A quantum dot of 23 unit cubes in four layers

Layer 1:
· · · · · ·
· · · · · ·
A B · · · ·
· · · · · ·
· · · · · ·

Layer 2:
· · · · · ·
· · · · · ·
C D · E F ·
· G · · · ·
· · · · · ·

Layer 3:
· · · · H ·
· · I · J ·
· K L M N O
· · · P Q ·
· · · · · ·

Layer 4:
· · · · · ·
· · · · R ·
· · · S T ·
· · U V · ·
· · · W · ·

Layers are stacked along z, with x to the right and y up the page. Bound the lowest eigenvalue λ of the continuum −∇² in the union of A to W, with ψ = 0 on its surface. Then bound the probabilities of some well-occupied cubes.

Bounds, including those on probabilities, are rounded outwards (lower ones down, upper ones up). Gaps and the probabilities' ranges come from the printed bounds.

Enlarging the dot lowers λ, so the enclosing 6×5×4 box gives λ ≥ π²(1/36 + 1/25 + 1/16) ≥ 1.285. The ball of the same volume 23, with a radius just under 1.7642, lies lower too (Faber–Krahn), so λ ≥ π²/1.7642² ≥ 3.171. Along a wall-to-wall chord of length ℓ, the kinetic energy is at least π²/ℓ² per unit probability. Summed over the axis-parallel chords through a point, 1/ℓ² is 1/25 + 1/16 + 1/9 = 769/3600 in N; 1/25 + 1/9 + 1/4 = 361/900 in M; 1/9 + 1/9 + 1/4 = 17/36 in S; 1/9 + 1/4 + 1/4 = 11/18 in D, T and V; 1/4 + 1/4 + 1/4 = 3/4 in P; 1/25 + 1/9 + 1 = 259/225 in K; and no less in A, B, C, E, F, G, H, I, J, L, O, Q, R, U and W. So λ ≥ 769π²/3600 ≥ 2.108.

A plane section, which costs at least its own lowest level (certified separately), can replace two of the chords. Each cube then pays for its section and for the chord normal to it.

normal | sections and their lower bounds | a cheapest cube | λ ≥
x | FHJNQRT 4.14; EMPSVW 4.48; BDGK 8.10; AC, IL 12.33; O, U 19.73 | N: 4.14 + π²/25 | 4.53
y | ABCDEFKLMNOST 3.02; PQUV 8.58; JR 12.33; G, H, I, W 19.73 | N: 3.02 + π²/16 | 3.63
z | HIJKLMNOPQ 4.12; RSTUVW 7.53; CDG 9.58; AB, EF 12.33 | K: 4.12 + π²/9 | 5.21

The inscribed 2×1×3 box EFMNST gives λ ≤ 49π²/36 ≤ 13.44. A better trial state mixes the normalized ground states of four boxes, each extended by zero: u₁ on EFMNST (2×1×3, level 13.44), u₂ on JNRT (1×2×2, level 14.81), u₃ on MNPQ (2×2×1, level 14.81) and u₄ on MPSV (1×2×2, level 14.81). Where they overlap, (∫uᵢuⱼ, ∫∇uᵢ·∇uⱼ) is (0.291, 1.77) for u₁u₂ and u₁u₄; (0.429, 2.60) for u₁u₃; (0.114, 0.283) for u₂u₃; (0.360, 2.67) for u₃u₄. These are rounded to the safe side, and ψ = 10u₁ + 5u₂ + 7u₃ + 5u₄ has ∫ψ² ≥ 350.44 and ∫|∇ψ|² ≤ 3734.9, so λ ≤ 10.66.

Hersch's method gives each shared face its own number p, and adds p∫ψ² over that face to the energy on one side and −p∫ψ² on the other, which changes nothing in total. Each cube then separates into intervals with these Robin coefficients at their ends (∞ at walls), and λ is at least the lowest cube's level. The table gives each interval's two coefficients and its ground state, with rounded constants and coordinates measured within the cube, and adds up the exact levels, each rounded down.

cube | x ends: ground state | y | z | level ≥
A | (∞, 0.5): sin(1.84x) | (∞, ∞): sin(πy) | (∞, −2.4): sinh(2.36z) | 3.37 + 9.86 − 5.56 = 7.67
B | (−0.5, ∞): sin(1.17(1−x)) | (∞, ∞): sin(πy) | (∞, −2): sinh(1.92z) | 1.35 + 9.86 − 3.67 = 7.54
C | (∞, −2.8): sinh(2.78x) | (∞, ∞): sin(πy) | (2.4, ∞): sin(2.36(1−z)) | −7.72 + 9.86 + 5.58 = 7.72
D | (2.8, ∞): sin(2.43(1−x)) | (3.5, ∞): sin(2.52(1−y)) | (2, −2.2): cosh(2.20z + 1.5) | 5.89 + 6.34 − 4.86 = 7.37
E | (∞, −0.3): sin(1.35x) | (∞, ∞): sin(πy) | (∞, −2.1): sinh(2.03z) | 1.82 + 9.86 − 4.12 = 7.56
F | (0.3, ∞): sin(1.74(1−x)) | (∞, ∞): sin(πy) | (∞, −2.4): sinh(2.36z) | 3.03 + 9.86 − 5.56 = 7.33
G | (∞, ∞): sin(πx) | (∞, −3.5): sinh(3.49y) | (∞, ∞): sin(πz) | 9.86 − 12.21 + 9.86 = 7.51
H | (∞, ∞): sin(πx) | (−3.5, ∞): sinh(3.49(1−y)) | (∞, ∞): sin(πz) | 9.86 − 12.21 + 9.86 = 7.51
I | (∞, ∞): sin(πx) | (−3.5, ∞): sinh(3.49(1−y)) | (∞, ∞): sin(πz) | 9.86 − 12.21 + 9.86 = 7.51
J | (∞, ∞): sin(πx) | (−2.4, 3.5): sinh(2.39(1−y) + 0.84) | (∞, 0.4): sin(1.79z) | 9.86 − 5.73 + 3.20 = 7.33
K | (∞, −2.8): sinh(2.78x) | (∞, ∞): sin(πy) | (2.2, ∞): sin(2.33(1−z)) | −7.72 + 9.86 + 5.41 = 7.55
L | (2.8, −2.9): cosh(2.90x + 2.0) | (∞, 3.5): sin(2.52y) | (∞, ∞): sin(πz) | −8.42 + 6.34 + 9.86 = 7.78
M | (2.9, −0.2): sin(1.04x + 0.34) | (1.1, ∞): sin(2.06(1−y)) | (2.1, 0.7): cos(1.43z − 0.97) | 1.07 + 4.24 + 2.04 = 7.35
N | (0.2, 3.5): sin(1.35(1−x) + 0.37) | (1.8, 2.4): cos(1.74y − 0.80) | (2.4, 1): sin(1.56z + 0.58) | 1.82 + 3.04 + 2.44 = 7.30
O | (−3.5, ∞): sinh(3.49(1−x)) | (∞, ∞): sin(πy) | (∞, ∞): sin(πz) | −12.21 + 9.86 + 9.86 = 7.51
P | (∞, 0.9): sin(1.99x) | (∞, −1.1): sinh(0.553y) | (∞, 0.7): sin(1.92z) | 3.97 − 0.31 + 3.68 = 7.34
Q | (−0.9, ∞): sin(0.542(1−x)) | (∞, −1.8): sinh(1.68y) | (∞, ∞): sin(πz) | 0.29 − 2.82 + 9.86 = 7.33
R | (∞, ∞): sin(πx) | (−2.1, ∞): sinh(2.03(1−y)) | (−0.4, ∞): sin(1.26(1−z)) | 9.86 − 4.12 + 1.59 = 7.33
S | (∞, 0.2): sin(1.69x) | (0.7, ∞): sin(1.92(1−y)) | (−0.7, ∞): sin(0.921(1−z)) | 2.85 + 3.68 + 0.84 = 7.37
T | (−0.2, ∞): sin(1.43(1−x)) | (∞, 2.1): sin(2.31y) | (−1, ∞): (1−z) | 2.05 + 5.33 = 7.38
U | (∞, −3.5): sinh(3.49x) | (∞, ∞): sin(πy) | (∞, ∞): sin(πz) | −12.21 + 9.86 + 9.86 = 7.51
V | (3.5, ∞): sin(2.52(1−x)) | (3.5, −0.7): sin(0.424y + 0.12) | (−0.7, ∞): sin(0.921(1−z)) | 6.34 + 0.17 + 0.84 = 7.35
W | (∞, ∞): sin(πx) | (∞, −3.5): sinh(3.49y) | (∞, ∞): sin(πz) | 9.86 − 12.21 + 9.86 = 7.51

Hence λ ≥ 7.30, set by N, which beats the planes' 5.21. Subdividing tightens this. Each row below uses the optimal p on its grid for the lower bound, and Rayleigh–Ritz with piecewise triquadratic functions for the upper one. Graded parts grow as 1:3:5 from both ends.

parts per side | numbers p | functions | lower | upper | gap/upper | time
1 | 28 | 57 | 7.36 | 9.00 | 18% | 10 ms
2 equal | 388 | 891 | 7.77 | 8.79 | 12% | 80 ms
4 equal | 3760 | 9303 | 8.16 | 8.68 | 6.0% | 1.0 s
4 graded | 3760 | 9303 | 8.30 | 8.64 | 3.9% | 1.2 s
6 graded | 13428 | 34067 | 8.44 | 8.62 | 2.1% | 7.3 s

Add a potential ±v where the ground state has probability P. As a trial state it gives λ(±v) ≤ λ ± vP, so with λ ≤ 8.62, Hersch's lower bounds on λ(+v) and λ(−v) confine P.

place | v | λ(+v) ≥ | λ(−v) ≥ | proved range of P | best trial state
N | 5 | 9.38 | 6.09 | 15.2% to 50.6% | 31.9%
M | 5 | 9.26 | 6.50 | 12.8% to 42.4% | 27.1%
P | 5 | 8.61 | 7.61 | at most 20.2% | 8.6%